Density-matrix bounds for HBBr as the B–H bond stretches, (5e, 5o)

The model geometry is Cs, with these bond lengths in Å: B–Br 1.87; B–H 1.21. Angle: H–B–Br 124°. From there B–H is set to r = 1, 1.21, 1.5, 1.8, 2.1, 2.4 and 3 Å, the pieces moving rigidly. At each point H is the Coulomb Hamiltonian of 5 electrons in the 5 natural orbitals of a ²A′ CASSCF/def2-SVP solution, with 18 inner orbitals (14 a′, 4 a″) kept full. This finite model is defined by its integrals in double precision, and its lower bounds say nothing about the continuum.

Orbitals at 1.21 Å (Cs labels; main atomic weights; outer means beyond the valence shells):
1 (a″): Br 4pπ
2 (a′): σ(B–H); H 1s 48%, B 2p 27%
3 (a′): on B; B 2p 67%, B 2s 26%
4 (a′): σ*(B–H); H 1s 49%, B 2p 27%
5 (a″): partly outer

E(r) is H's lowest doublet eigenvalue, in millihartree (mEh) from −2597.304 hartree. The correlation energy will mean its depth below Φ, the high-spin determinant of these orbitals with most weight in that state. How do the lower bounds hold up along this path, and what do they prove about its shape?

Energy bounds are rounded outwards (lower ones down, upper ones up). The gaps and percentages that follow come from the printed numbers, and are rounded up where marked ≤.

⟨H⟩ is linear in the one- and two-electron density matrices (the moments), so its minimum under conditions that every state obeys is a lower bound, here certified in interval arithmetic. The minimizing moments are called the optimum. With annihilators a, occupations n = a†a and their total N, ⟨B†B⟩ ≥ 0 for any linear combination B of monomials aa (D), a†a† (Q) or a†a (G). For aaa (T1) or a†aa (T2), the three-electron terms cancel in ⟨B†B + BB†⟩ ≥ 0. With S_z = S = 1/2, the sum rules are ⟨X(N↑ − 3)⟩ = ⟨X(N↓ − 2)⟩ = ⟨XS₊⟩ = 0 for X = 1 or a†a.

Full CI gives the trial state Ψ (²A′), which is numerically exact, so the gaps below are the lower bounds' own slack.
r | natural occupations | weight of Φ | correlation energy | E ≤
1 Å | 2.00 1.98 1.00 0.01 0.01 | 0.99 | 18.1 | 6.449
1.21 Å | 2.00 1.98 1.00 0.02 0.01 | 0.99 | 20.5 | −20.637
1.5 Å | 2.00 1.95 1.00 0.04 0.02 | 0.97 | 27.0 | 2.190
1.8 Å | 2.00 1.91 0.99 0.08 0.03 | 0.94 | 40.3 | 38.420
2.1 Å | 2.00 1.85 0.99 0.12 0.05 | 0.88 | 59.1 | 64.861
2.4 Å | 2.00 1.85 1.00 0.09 0.07 | 0.91 | 43.8 | 73.491
3 Å | 2.00 1.87 1.00 0.07 0.07 | 0.93 | 37.4 | 72.177

Lower bounds, with each gap as a share of the correlation energy:
r | DQ | DQG | DQG+T1 | DQG+T1+T2
1 Å | 3.74 (15%) | 6.330 (0.66%) | 6.446 (0.017%) | 6.448 (≤ 0.0056%)
1.21 Å | −22.71 (10%) | −20.803 (0.81%) | −20.640 (0.015%) | −20.638 (≤ 0.0049%)
1.5 Å | −7.12 (34%) | 1.470 (2.7%) | 2.170 (0.074%) | 2.189 (≤ 0.0038%)
1.8 Å | 27.84 (26%) | 37.660 (1.9%) | 38.387 (0.082%) | 38.419 (≤ 0.0025%)
2.1 Å | 54.69 (17%) | 64.251 (1.0%) | 64.824 (0.063%) | 64.860 (≤ 0.0017%)
2.4 Å | 66.89 (15%) | 73.142 (0.80%) | 73.470 (0.048%) | 73.490 (≤ 0.0023%)
3 Å | 69.05 (8.4%) | 72.030 (0.39%) | 72.173 (0.011%) | 72.176 (≤ 0.0027%)
mean seconds | 0.03 | 0.06 | 0.1 | 0.5

Next is the DQG optimum, uncertified. An eigenvalue is the least value of a condition's mean square over B with coefficients of norm 1 (– if above −10⁻⁵).
r | DQG gap | largest difference from Ψ's occupations | T1 eigenvalue | T2 eigenvalue | gap closed by T1
1 Å | 0.119 | 0.0002 | −0.00018 | −0.00025 | 97%
1.21 Å | 0.166 | 0.0003 | −0.00027 | −0.00038 | 98%
1.5 Å | 0.720 | 0.0024 | −0.0044 | −0.0064 | 97%
1.8 Å | 0.760 | 0.0026 | −0.0035 | −0.0050 | 96%
2.1 Å | 0.610 | 0.0028 | −0.0022 | −0.0032 | 94%
2.4 Å | 0.349 | 0.0015 | −0.0015 | −0.0017 | 94%
3 Å | 0.147 | 0.0007 | −0.00073 | −0.00072 | 97%

At 1.21 Å, Ψ has the leading weights |22100⟩ 0.988, |20120⟩ 0.0068, |20102⟩ 0.0041 (digits are occupations of that point's natural orbitals, in order). The DQG optimum violates T1, for example on orbitals 2 [σ(B–H)], 4 [σ*(B–H)] and 5 [partly outer]. Take B₁ = a₅↓a₅↑a₄↑ and B₂ = a₄↑a₂↓a₂↑ (braces are anticommutators).
rounded mean of | Ψ | DQG
{B₁†, B₁} = n₄↑n₅↑n₅↓ + (1−n₄↑)(1−n₅↑)(1−n₅↓) = 1 − n₄↑ − n₅↑ − n₅↓ + n₄↑n₅↑ + n₄↑n₅↓ + n₅↑n₅↓ | 0.98762 | 0.98779
{B₂†, B₂} = n₂↑n₂↓n₄↑ + (1−n₂↑)(1−n₂↓)(1−n₄↑) | 0.00415 | 0.00408
{B₁†, B₂} = [n₄↑ + (1−n₄↑)]a†₅↑a†₅↓a₂↓a₂↑ = a†₅↑a†₅↓a₂↓a₂↑ | −0.06397 | −0.06445
In the last column the cross term's size exceeds the Cauchy–Schwarz limit √(0.98779×0.00408) = 0.06348. For B = B₁ + 14B₂, ⟨B†B + BB†⟩ = 0.98779 + 196×0.00408 − 28×0.06445 = −0.01713, against 0.00986 in Ψ. Alone, this 2×2 block gives E ≥ −20.758, closing 27% of the gap.

That optimum also violates T2, for example on orbitals 2 [σ(B–H)], 4 [σ*(B–H)] and 5 [partly outer]. Take B₁ = a†₂↑a₅↓a₄↑ and B₂ = a†₅↑a₄↑a₂↓.
rounded mean of | Ψ | DQG
{B₁†, B₁} = (1−n₂↑)n₄↑n₅↓ + n₂↑(1−n₄↑)(1−n₅↓) = n₂↑ − n₂↑n₄↑ − n₂↑n₅↓ + n₄↑n₅↓ | 0.98768 | 0.98784
{B₂†, B₂} = n₂↓n₄↑(1−n₅↑) + (1−n₂↓)(1−n₄↑)n₅↑ | 0.00419 | 0.00412
{B₁†, B₂} = [n₄↑ + (1−n₄↑)]a†₅↑a†₅↓a₂↓a₂↑ = a†₅↑a†₅↓a₂↓a₂↑ | −0.06397 | −0.06445
In the last column the cross term's size exceeds the Cauchy–Schwarz limit √(0.98784×0.00412) = 0.06380. For B = B₁ + 15B₂, ⟨B†B + BB†⟩ = 0.98784 + 225×0.00412 − 30×0.06445 = −0.01866, against 0.01133 in Ψ. Alone, this 2×2 block gives E ≥ −20.791, closing 7.2% of the gap.

At 1.8 Å, where the DQG gap is largest in mEh, Ψ has the leading weights |22100⟩ 0.940, |20120⟩ 0.023, |21110⟩ 0.011. The DQG optimum violates T2, for example on orbitals 1 [Br 4pπ], 2 [σ(B–H)] and 4 [σ*(B–H)]. Take B₁ = a†₄↑a₂↓a₁↓ and B₂ = a†₂↑a₂↓a₁↓.
rounded mean of | Ψ | DQG
{B₁†, B₁} = n₁↓n₂↓(1−n₄↑) + (1−n₁↓)(1−n₂↓)n₄↑ = n₄↑ + n₁↓n₂↓ − n₁↓n₄↑ − n₂↓n₄↑ | 0.9402 | 0.9414
{B₂†, B₂} = n₁↓(1−n₂↑)n₂↓ + (1−n₁↓)n₂↑(1−n₂↓) | 0.0019 | 0.0006
{B₁†, B₂} = −[n₁↓n₂↓ − (1−n₁↓)(1−n₂↓)]a†₂↑a₄↑ = (1 − n₁↓ − n₂↓)a†₂↑a₄↑ | 0.0406 | 0.0414
In the last column the cross term's size exceeds the Cauchy–Schwarz limit √(0.9414×0.0006) = 0.0238. For B = B₁ − 15B₂, ⟨B†B + BB†⟩ = 0.9414 + 225×0.0006 − 30×0.0414 = −0.1656, against 0.1497 in Ψ. Alone, this 2×2 block gives E ≥ 37.688, closing 3.7% of the gap.

That optimum also violates T1, for example on orbitals 2 [σ(B–H)], 4 [σ*(B–H)] and 5 [B 2pπ]. For B = a₅↓a₄↑a₂↑, {B†, B} = n₂↑n₄↑n₅↓ + (1−n₂↑)(1−n₄↑)(1−n₅↓) = 1 − n₂↑ − n₄↑ − n₅↓ + n₂↑n₄↑ + n₂↑n₅↓ + n₄↑n₅↓ has the mean 0.0003 in Ψ, but −0.0008 in that optimum. Alone, this inequality gives E ≥ 37.676, closing 2.1% of the gap.

At 3 Å, Ψ has the leading weights |22100⟩ 0.932, |20120⟩ 0.033, |20102⟩ 0.032. The DQG optimum violates T2, for example on orbitals 1 [Br 4pπ], 2 [on B] and 4 [B 2pπ]. Take B₁ = a†₄↓a₂↓a₁↓ and B₂ = a†₂↑a₄↑a₁↓.
rounded mean of | Ψ | DQG
{B₁†, B₁} = n₁↓n₂↓(1−n₄↓) + (1−n₁↓)(1−n₂↓)n₄↓ = n₄↓ + n₁↓n₂↓ − n₁↓n₄↓ − n₂↓n₄↓ | 0.9321 | 0.9320
{B₂†, B₂} = n₁↓(1−n₂↑)n₄↑ + (1−n₁↓)n₂↑(1−n₄↑) | 0.0332 | 0.0327
{B₁†, B₂} = [n₁↓ + (1−n₁↓)]a†₂↑a†₂↓a₄↓a₄↑ = a†₂↑a†₂↓a₄↓a₄↑ | −0.1759 | −0.1756
In the last column the cross term's size exceeds the Cauchy–Schwarz limit √(0.9320×0.0327) = 0.1746. For B = B₁ + 5B₂, ⟨B†B + BB†⟩ = 0.9320 + 25×0.0327 − 10×0.1756 = −0.0065, against 0.0031 in Ψ. Alone, this 2×2 block, the better of two tried, gives E ≥ 72.059, closing 20% of the gap.

One point's lower bound and another's upper bound enclose E(3 Å) − E(1.21 Å), which the trial energies put at 92.814.
conditions | at least | at most | width over that
DQG | 72.030 − (−20.637) = 92.667 | 72.177 − (−20.803) = 92.98 | 0.34%
DQG+T1 | 72.173 − (−20.637) = 92.81 | 72.177 − (−20.640) = 92.817 | 0.0075%
DQG+T1+T2 | 72.176 − (−20.637) = 92.813 | 72.177 − (−20.638) = 92.815 | 0.0022%
DQ proves that 1.21 Å is the lowest of these points in this orbital space.